Inner projections for two particles in a three-dimensional trap, with van der Waals repulsion

Two particles in ℝ³ have H = ½(p₁² + p₂² + r₁² + r₂²) + V in oscillator units, with V = 1000/r⁶ at distance r. E is the lowest level with relative angular momentum 3 (as for polarized fermions) and an unexcited centre of mass.

Bounds are rounded outwards (lower ones down, upper ones up). Gaps come from the printed numbers.

Write the state as f(r) times the free r³ exp(−r²/4). On f, H = 6 + K + V, and means ⟨…⟩ have the weight r⁸ exp(−r²/2). Here Krᵏ = k rᵏ − k(k + 7) rᵏ⁻², so Kr = −8/r + r and Kr² = −18 + 2r². Its levels are 0, 2, 4, … ⟨Krᵏ⟩ = 0 and ⟨r⟩ = μ = (128/35)√(2/π) ≈ 2.917978 give ⟨r⁻¹⟩ = (1/8)μ, ⟨r²⟩ = 9, ⟨r³⟩ = 10μ, ⟨r⁴⟩ = 99, ⟨r⁵⟩ = 120μ, ⟨r⁶⟩ = 1287, ⟨r⁷⟩ = 1680μ, ⟨r⁸⟩ = 19305, ⟨r⁹⟩ = 26880μ and ⟨r¹⁰⟩ = 328185.

Schwarz's inequality gives V ≥ |g⟩⟨g|/⟨g²/V⟩ for any g. Choosing g = (K − ε)f makes this weaker repulsion solvable: it lifts as many of K's levels above ε as the quadratic form G = ⟨fg⟩ + ⟨g²/V⟩ has negative directions. Try f = 1, with Kf = 0 and 1/V = r⁶/1000:
⟨r⁶f²⟩ = ⟨r⁶⟩ = 1287.
So G = (1287/1000)ε² − ε, negative from 0 to 0.777. Hence E − 6 ≥ 0.777.

At ε = 1.349, one level must be lifted:
f = 1 − 0.37r − 0.087r²
g = 2.96/r + 0.217 + 0.12913r − 0.056637r²
⟨fg⟩ ≈ −0.7456365
⟨g²/V⟩ ≈ 0.7455754.
G ≈ −0.0000611 < 0, so E − 6 ≥ 1.349. Bazley's projection on 1, 2, 4, 8 and 16 of K's eigenfunctions gives 0.777, 1.327, 1.369, 1.3859 and 1.38838.

Building f from the first n of 1, r, r², …, with Rayleigh–Ritz in the same, encloses E − 6. Gaps are relative to V's shift of this level, about 1.39.
n | lower | upper | gap | time
2 | 1.29 | 1.98 | 50% | 9 ms
3 | 1.349 | 1.407 | 4.2% | 10 ms
4 | 1.379 | 1.406 | 1.9% | 10 ms
6 | 1.3867 | 1.3899 | 0.23% | 20 ms
8 | 1.38821 | 1.38913 | 0.066% | 30 ms
12 | 1.388499 | 1.388559 | 0.0043% | 70 ms
16 | 1.3885212 | 1.3885280 | 0.00049% | 0.11 s
24 | 1.38852447 | 1.38852467 | 1.4×10⁻⁵% | 0.20 s
So 7.38852447 ≤ E ≤ 7.38852467.